Using the spin of an open shell in a 2-RDM bound: 5 electrons in 5 orbitals of the radical cation of hydrazine with its H3–N1–N2–H5 dihedral at 90°

H₄N₂⁺, the radical cation of hydrazine (SMILES NN, with its heavy atoms numbered from the left), turned about its N1–N2 bond so that the dihedral H3–N1–N2–H5 is 90° (from 180°). Bond lengths in Å: N1–N2 1.32; N2–H5, N2–H6 1.02. We keep 5 electrons in 5 delocalized ROHF/cc-pVDZ orbitals of the doublet, named by their main parts, and freeze the other 12. Filled in the mean field: 1 = σ(N2–H5) + σ(N2–H6), 2 = σ(N2–H5) − σ(N2–H6). Half filled: 3 = π*(N1–N2). Empty: 4 = σ*(N2–H5) + σ*(N2–H6), 5 = σ*(N2–H5) − σ*(N2–H6).

H = Σ h_pq E_pq + ½ Σ (pq|rs)(E_pq E_rs − δ_qr E_ps), where E_pq = a_p†a_q + b_p†b_q, and a and b annihilate up and down electrons. Our bounds are for this finite model, defined by these rounded integrals, with h_pq = h_qp, (pq|rs) = (qp|rs) = (rs|pq) and all others zero. All energies are in millihartree.
h11 = −3549, h22 = −3108, h33 = −2465, h44 = −2152, h55 = −2137, h14 = −398, h23 = 24, h25 = −353, h35 = −12
(11|11) = 705, (11|22) = 625, (11|33) = 452, (11|44) = 570, (11|55) = 571, (22|22) = 624, (22|33) = 440, (22|44) = 526, (22|55) = 572, (33|33) = 496, (33|44) = 377, (33|55) = 417, (44|44) = 523, (44|55) = 513, (55|55) = 569
(12|12) = 152, (13|13) = 52, (14|14) = 112, (15|15) = 49, (23|23) = 20, (24|24) = 67, (25|25) = 123, (34|34) = 21, (35|35) = 19, (45|45) = 132
(11|14) = 131, (11|23) = 5, (11|25) = 86, (11|35) = −1, (22|14) = 78, (22|23) = −2, (22|25) = 92, (22|35) = −6, (33|14) = 78, (33|23) = −13, (33|25) = 88, (33|35) = 32, (44|14) = 59, (44|23) = 12, (44|25) = 20, (44|35) = −14, (55|14) = 58, (55|23) = 8, (55|25) = 74, (55|35) = −3
(12|13) = 19, (12|15) = −1, (12|24) = −40, (12|34) = −24, (12|45) = 115, (13|15) = −4, (13|24) = −23, (13|34) = 17, (13|45) = 32, (14|23) = −17, (14|25) = 88, (14|35) = 20, (15|24) = 47, (15|34) = 14, (15|45) = −32, (23|25) = −22, (23|35) = 2, (24|34) = 12, (24|45) = −68, (25|35) = 24, (34|45) = −22

How cheaply can we narrow the window on the energy E of the lowest doublet, and how much comes from its spin alone? The variational 2-RDM (two-electron reduced density matrix) lower bound, or bootstrap, is a semidefinite program. Its unknowns are the one- and two-body moments (expectation values), and it minimizes ⟨H⟩ under conditions that the true state meets. The moments that it finds, the minimizer, need not be those of any state. They can be taken real, and averaged over spin rotations and the changes of orbitals' signs that leave H unchanged. For an open shell, averaging over rotations makes the program smaller but the bound weaker. We start with the sum rules ⟨N⟩ = 5, ⟨E_pq N⟩ = 5⟨E_pq⟩ and ⟨S²⟩ = ¾, and with ⟨O†O⟩ ≥ 0 for every O that removes two electrons (the P condition), adds two (Q) or moves one (G). Our plan from the start is to take the state with Sz = S in place of the average over rotations. In the first step we compare that with some cheap conditions, and then we set a target for the gap. At each later step we try further conditions, going on to larger ones, up to a limit, if none gains much. We shortlist them by their results, and from that list keep the cheapest that meets the target, or else the cheapest that gains at least three quarters as much as the best.

For orbital 1, say, α1 = a1†a1, β1 = b1†b1, α1′ = 1 − α1, n1 = E11, m1 = 2 − n1, S1 is its spin, and z1 and s1 project on zero and single occupation. A configuration lists the number of electrons in each orbital. The upper bound comes from a trial state, here the lowest doublet eigenvector, at −10573.290. Its main configurations, with their weights rounded down, are 22100 98.3%, 11111 0.56%, 20102 0.42%, 02120 0.23%, 20120 0.17%, 12110 0.05%. Numbers are computed in floating point unless they are called proved. Proved bounds are rounded outwards. Unproved energies and gains can be off by 1 in their last digit, as we round them so that they add up. Working uses the printed numbers, an expectation value given without working uses the unrounded moments, and a 0 may be a small number rounded.

Step 1. P, Q and G give −10576.653, which leaves a gap of 3.363. We show a few of the moments, rounded, in units of 10⁻⁴. We mostly pick ones that differ a lot from the trial state's, or that a test below depends on.
moment | meaning | trial state | minimizer
z1 | orbital 1 empty | 28 | 51
S1·S3 | spin correlation of orbital 1 and π*(N1–N2) | −1 | −21
S1·S5 | spin correlation of orbital 1 and orbital 5 | 12 | 20
S2·S3 | spin correlation of orbital 2 and π*(N1–N2) | −1 | 42
S3·S5 | spin correlation of π*(N1–N2) and orbital 5 | −1 | 0
E41 | an electron from orbital 1 to orbital 4 | −78 | −91
E52² | a pair from orbital 2 to orbital 5 | −1306 | −1422
Against the trial state, the minimizer changes the terms of H that move no electrons by +3.03. Among the others, it saves most on moving an electron from orbital 1 to orbital 4 (−2.02), then a pair from orbital 2 to orbital 5 (−1.43), then a pair from orbital 1 to orbital 5 (−1.03).

In this step we search separately for inequalities that involve the total spin, and reserve up to two numbered tests for them, even if other kinds of test promise more. To find the other numbered tests, we scan thousands of simple inequalities and equations at the minimizer, and pick a few that it breaks, favouring short ones with a large estimated gain.

(1) While π*(N1–N2) holds one electron, the other orbitals have spin 0 or 1, to make ½ in all. Then S3·S = ½(S² + S3² − (S − S3)²) is ¾ or −¼. So S3·S ≤ ¾ s3.
⟨S3·S⟩ = ⟨¾ s3 + S1·S3 + S2·S3 + S3·S4 + S3·S5⟩ = ¾(9983) + (−21) + 42 + (−16) + 0 ≈ 7492
⟨¾ s3 − S3·S⟩ = ¾(9983) − 7492 = −4.75, which is impossible. The trial state gives 6.2. Mixing in 4.75/10.95 ≈ 43% of the trial state would repair it, so alone it can close at most that much of the gap.

(2) Let T = S1 + S2, the spin of orbitals 1 and 2, and R = S − T. They must couple to spin ½, so T·S = ½(S² + T² − R²) is 0 if T² = 0, and otherwise has these ranges: T² = ¾, −¼ to ¾; T² = 2, −½ to 1. So T² − T·S ≥ 0.
⟨T·R⟩ = ⟨S1·S3 + S1·S4 + S1·S5 + S2·S3 + S2·S4 + S2·S5⟩ = −21 + (−12) + 20 + 42 + 13 + (−25) = 17
With T·S = T² + T·R, ⟨T² − T·S⟩ = ⟨−T·R⟩ = −17, which is impossible. The trial state gives 13.1. So alone it can close at most 17/30.1 ≈ 56% of the gap.

(3) W = S1·S2 − 3 S1·S5 vanishes unless orbital 1 has an unpaired electron. If only orbital 2 has one too, W ≥ −¾, and if only 5 has, W ≥ −¾. If both have, W is −½ in the quartet and ½ ± ½√13 in the doublets. So, rounding down, W ≥ −(11/8) s1.
⟨(11/8) s1 + S1·S2 − 3 S1·S5⟩ = (11/8)(41) + (−33) − 3(20) ≈ −37, which is impossible. The trial state gives 18.9. So alone it can close at most 37/55.9 ≈ 66% of the gap.

Erdahl's T1 condition is ⟨O†O + OO†⟩ ≥ 0 for any sum O of products of three annihilators. The three-body terms cancel. T2 is like T1, but for products of a creator followed by two annihilators. Three sets in braces give the orbitals for each of O's three factors. Doublet or quartet limits O to that spin. We can ask that a few orbitals have a positive reduced density matrix, with only the electron numbers and spins that the other orbitals can complete. Its higher moments are new unknowns, shared with any other condition on those orbitals.
A condition's cost is its number of Lagrange multipliers: one for an equation or inequality, and r(r + 1)/2 for each spin block with r rows, which makes 1000 for P, Q and G. Its least eigenvalue is that of its matrix at the current minimizer, in the moments' units, with a row for each distinct product of operators. Its gain is the rise in the bound when we add it and solve again. A density matrix has a row for each allowed state. Higher moments are chosen to make the least eigenvalue as large as possible, even where kept conditions share them.
Instead of averaging over rotations, we can take the member |ψ⟩ of the multiplet with Sz = S. Its up and down moments are then separate unknowns, the sum rules say that N↑ − 3, N↓ − 2 and S₊ = Σ a_p†b_p annihilate it, and each block has one change in Sz instead of one spin.
To search for good orbitals for a type of condition, we estimate the gains of many choices, solve with up to three of the most promising, and list the best. Other candidates may just take the orbitals of a numbered test. In all we solve with 16 conditions, and list 10.
condition | cost | least eigenvalue | gain
(2) alone | 1 | – | 0.026
(1) alone | 1 | – | 0.036
(3) alone | 1 | – | 0.105
(2) for every choice of orbitals | 10 | – | 0.038
density matrix of {1,4,5} | 103 | −1.3 | 0.617
density matrix of {1,2,5} | 103 | −1.2 | 0.249
doublet T1 on {1,4}{4,5}{1,2,3,5} | 253 | −23 | 1.493
T1 on {1,4}{1,2,3}{1,4,5} | 259 | −23 | 1.460
T2 on {1,2,4}†{3}{1,2,3,4} | 276 | −47 | 0.856
P, Q and G for Sz = S | 2795 | – | 2.475
Taking Sz = S gains most in this table, but we put a low cap on the others' cost. Adding all of T1 instead would gain 2.876 at a cost of 875. As planned, we take Sz = S from now on, and the gap falls to 0.888. We set a target of 0.07.

Step 2.
moment | meaning | trial state | minimizer
m1n4 | holes in orbital 1 times electrons in orbital 4 | 166 | 194
α3 − β3 | spin density of π*(N1–N2) | 9974 | 9968
α5 − β5 | spin density of orbital 5 | 6 | 10
S4·S5 | spin correlation of orbital 4 and orbital 5 | −38 | −30
E52² | a pair from orbital 2 to orbital 5 | −1306 | −1398

The negative eigenvalues of the whole T1 matrix, over spin orbitals, add up to −142 in those units, with most weight on products of the orbitals 124 (11%), 145 (9%), 245 (8%) and 125 (6%). Those of T2 add up to −700, led by 2†14 (5%), 5†14 (4%), 2†15 (4%) and 4†14 (3%).

(4) This tests the amplitude for moving two electrons from orbitals 2 and 4 to orbitals 1 and 5 with the T1 operators u = b1a2a4, v = a1b1a5 and w = b1a3a4, writing (u,v) for ⟨u†v + vu†⟩.
(u,u) = ⟨β1α2α4 + β1′α2′α4′⟩ = ⟨α4 + β1′α2′ − β1′α4 − α2′α4⟩ = 78 + 35 − 52 − 32 = 29
(v,v) = ⟨α1β1α5 + α1′β1′α5′⟩ = ⟨α5 + α1′β1′ − α1′α5 − β1′α5⟩ = 93 + 37 − 20 − 29 = 81
(w,w) = ⟨β1α3α4 + β1′α3′α4′⟩ = ⟨β1′ − β1′α3 − β1′α4 + α3α4⟩ = 73 − 64 − 52 + 69 = 26
(u,v) = ⟨−a1†a5†a4a2⟩ = 51
(u,w) = ⟨−a3†a2β1′ + a3†a2α4⟩ = −(−3) + (−4) = −1
(v,w) = ⟨−a3†a4†a5a1⟩ = 11
For O = 3u − 2v + w, (O,O) = 9(29) + 4(81) + 26 − 12(51) + 6(−1) − 4(11) = −51, which is impossible. The trial state gives 33. So alone it can close at most 51/84 ≈ 61% of the gap.

(5) In a doublet, the spins of orbitals 1 and 5 are correlated equally along every axis, since 3 S1z S5z − S1·S5 has spin 2, which can't couple ½ to ½.
⟨3 S1z S5z − S1·S5⟩ = ⟨−½ α1′α5 + ½ β1′α5 + ½ α1′β5 + a1†b5†b1a5 − ½ β1′β5⟩ = −½(20) + ½(29) + ½(21) + (−9) − ½(22) = −5, which is impossible.

(6) This tests the amplitude for moving a pair from orbital 4 to orbital 5 with the T2 operators u = b5†b1a4, v = b3†b1a4 and w = b4†b1a5.
(u,u) = ⟨β1α4β5′ + β1′α4′β5⟩ = ⟨α4 − β1′α4 + β1′β5 − α4β5⟩ = 78 − 52 + 22 − 28 = 20
(v,v) = ⟨β1β3′α4 + β1′β3α4′⟩ = ⟨α4 + β1′β3 − β1′α4 − β3α4⟩ = 78 + 11 − 52 − 14 = 23
(w,w) = ⟨β1β4′α5 + β1′β4α5′⟩ = ⟨α5 + β1′β4 − β1′α5 − β4α5⟩ = 93 + 53 − 29 − 30 = 87
(u,v) = ⟨b5†b3β1′ − b5†b3α4⟩ = −2 − (−11) = 9
(u,w) = ⟨−a5†b5†b4a4⟩ = −40
(v,w) = ⟨−a4†b4†b3a5⟩ = 7
For O = 2u − v + w, (O,O) = 4(20) + 23 + 87 − 4(9) + 4(−40) − 2(7) = −20, which is impossible. The trial state gives 38.

Braces limit O to some orbitals. Spin-resolved P, Q and G count only the part of O|ψ⟩ whose spin equals its Sz = M ≥ 0. With O′ = [S₊, O] and O″ = [S₊, O′], its squared norm is ⟨O†O⟩ − ⟨O′†O′⟩/(2M + 2) + ⟨O″†O″⟩/(2(2M + 2)(2M + 3)). The quadrupole sum rules say that all two-body operators of spin 2 have zero expectation in a doublet.
We solve with 19 conditions, and list 12. From a long list like this one we also drop some at random, but never the best of all.
condition | cost | least eigenvalue | gain
(4) alone | 1 | – | 0.037
(6) with any coefficients | 6 | −3.8 | 0.003
quadrupole sum rules | 55 | – | 0.052
T1 on {1,4,5} | 92 | −3.2 | 0.014
T2 on {1,2} | 116 | 3.9 | 0.000
(6) for every choice of orbitals | 120 | – | 0.003
T2 on {4,5}†{1}{4,5} | 176 | −4.0 | 0.020
spin-resolved Q | 380 | −0.77 | 0.010
spin-resolved P | 380 | −2.4 | 0.019
T2 on {3,4,5}†{1}{4,5} | 384 | −7.3 | 0.047
T1 on {1,2}{4,5}{1,2,4,5} | 440 | −6.2 | 0.301
spin-resolved G | 1600 | −3.2 | 0.117
We keep T1 on {1,2}{4,5}{1,2,4,5}, and the gap falls to 0.587.

Step 3.
moment | meaning | trial state | minimizer
m1m2 | holes in orbital 1 times holes in orbital 2 | 64 | 78
m2n5 | holes in orbital 2 times electrons in orbital 5 | 245 | 266
α2 − β2 | spin density of orbital 2 | 4 | 9
α3 − β3 | spin density of π*(N1–N2) | 9974 | 9966
E52² | a pair from orbital 2 to orbital 5 | −1306 | −1365

The negative eigenvalues of T1 add up to −92, led by 245 (10%), 124 (8%), 134 (6%) and 145 (6%). Those of T2 add up to −429, led by 2†14 (4%), 1†25 (4%), 2†15 (3%) and 1†24 (3%).

(7) This tests the amplitude for moving an electron from π*(N1–N2) to orbital 5 with the T1 operators u = a2b4b5, v = a2b3b4 and w = b1a5b5.
(u,u) = ⟨α2β4β5 + α2′β4′β5′⟩ = ⟨α2′ − α2′β4 − α2′β5 + β4β5⟩ = 98 − 38 − 55 + 4 = 9
(v,v) = ⟨α2β3β4 + α2′β3′β4′⟩ = ⟨α2′ − α2′β3 − α2′β4 + β3β4⟩ = 98 − 10 − 38 + 4 = 54
(w,w) = ⟨β1α5β5 + β1′α5′β5′⟩ = ⟨β1′ − β1′α5 − β1′β5 + α5β5⟩ = 70 − 28 − 18 + 56 = 80
(u,v) = ⟨b5†b3α2′ − b5†b3β4⟩ = −21 − 2 = −23
(u,w) = ⟨−a5†b1†b4a2⟩ = −16
(v,w) = 0
For O = 5u + 2v + w, (O,O) = 25(9) + 4(54) + 80 + 20(−23) + 10(−16) + 4(0) = −99, which is impossible. The trial state gives 37. So alone it can close at most 99/136 ≈ 73% of the gap.

We solve with 20 conditions, and list 12.
condition | cost | least eigenvalue | gain
(7) alone | 1 | – | 0.014
quadrupole sum rules | 55 | – | 0.021
T1 on {2,3,5} | 92 | −1.8 | 0.012
density matrix of {2,3,5} | 205 | – | 0.045
spin-resolved P | 380 | −1.5 | 0.016
spin-resolved Q | 380 | −0.41 | 0.005
T2 on {3,4,5}†{1}{1,4,5} | 504 | −1.0 | 0.005
T1 on {1,2,4,5} | 620 | −4.2 | 0.110
T2 on {4,5}†{1,2}{1,4,5} | 1166 | −1.3 | 0.018
T1 on {1,2,4}{1,2,4}{2,3,4,5} | 1178 | −6.4 | 0.432
T2 on {1,2,4}†{1,4}{1,2,4} | 1212 | −2.3 | 0.015
spin-resolved G | 1600 | −2.0 | 0.073
We keep T1 on {1,2,4}{1,2,4}{2,3,4,5}, and the gap falls to 0.155.

Step 4. The unit is now 10⁻⁶.
moment | meaning | trial state | minimizer
s3 | π*(N1–N2) singly occupied | 998273 | 998155
α1 − β1 | spin density of orbital 1 | 1071 | 1210
α3 − β3 | spin density of π*(N1–N2) | 997449 | 997254
S3·S5 | spin correlation of π*(N1–N2) and orbital 5 | −55 | −121
E41E52 | electrons from orbital 1 to orbital 4 and from orbital 2 to orbital 5 | −113636 | −115000
Against the trial state, the minimizer changes the terms of H that move no electrons by +0.376. Among the others, it saves most on moving two electrons from orbitals 1 and 2 to orbitals 4 and 5 (−0.144), then a pair from orbital 1 to orbital 4 (−0.108), then a pair from orbital 2 to orbital 5 (−0.099).

The negative eigenvalues of T1 add up to −2324, led by 125 (11%), 235 (8%), 135 (7%) and 114 (7%). Those of T2 add up to −9641, led by 4†25 (5%), 1†25 (4%), 5†25 (4%) and 5†14 (3%).

(8) In a doublet, the spins of orbital 1 and π*(N1–N2) are correlated equally along every axis, since S1·S3 − 3 S1z S3z has spin 2, which can't couple ½ to ½.
⟨S1·S3 − 3 S1z S3z⟩ = ⟨½ α1′α3 − ½ β1′α3 − ½ α1′β3 − a1†b3†b1a3 + ½ β1′β3⟩ = ½(5698) − ½(6301) − ½(195) − 39 + ½(816) = −30, which is impossible.

T2′ extends T2 by letting each of its two squares add its own single annihilators, on any of the same orbitals, to O.
We solve with 17 conditions, and list 12.
condition | cost | least eigenvalue | gain
quadrupole sum rules | 55 | – | 0.012
T1 on {2,3,5} | 92 | −16 | 0.000
density matrix of {2,3,5} | 205 | – | 0.013
spin-resolved P | 380 | −35 | 0.007
spin-resolved Q | 380 | −19 | 0.003
T1 on {1,2,4,5} | 620 | −25 | 0.002
T2 on {1,4}†{2,3,5}{2,3,5} | 642 | −19 | 0.000
density matrices of {1,2,3}, {1,2,4}, {1,4,5} and {2,3,5} | 820 | – | 0.017
T2 on {2,3,5} | 1422 | −36 | 0.000
spin-resolved G | 1600 | −46 | 0.013
T2′ on {2,5}†{1,4}{2,3,5} | 2318 | −46 | 0.002
all of T1 | 2660 | −326 | 0.114
The last addition has cut the gain of T1 on {1,2,4,5} from 0.110 to 0.002. We keep all of T1, and the gap falls to 0.041.

That meets the target. All three spin-resolved conditions and the quadrupole sum rules, in place of our additions, would leave 0.677. Leaving out each addition in turn would lose 0.000, 0.000 and 0.114. So T1 on {1,2,4}{1,2,4}{2,3,4,5}, the costliest that the target can spare, could now be dropped, which would save 1178 and leave a gap of 0.041. For comparison, P, Q and G for Sz = S would leave 0.001 with all of T2′ at a cost of 36960.

For the conditions that we kept, the Lagrange multipliers write H as a constant plus terms with nonnegative expectation values (a sum-of-squares certificate, too long to print). Rounding them and the trial state, checking in exact arithmetic and rounding the result outwards proves −10573.332 ≤ E ≤ −10573.290.
Evaluating the certificate in the trial state shows where the remaining gap is, rounded so as to add up: 0.003 in P, 0.003 in Q, 0.030 in G and 0.005 in all of T1. The other conditions have under 0.001 each.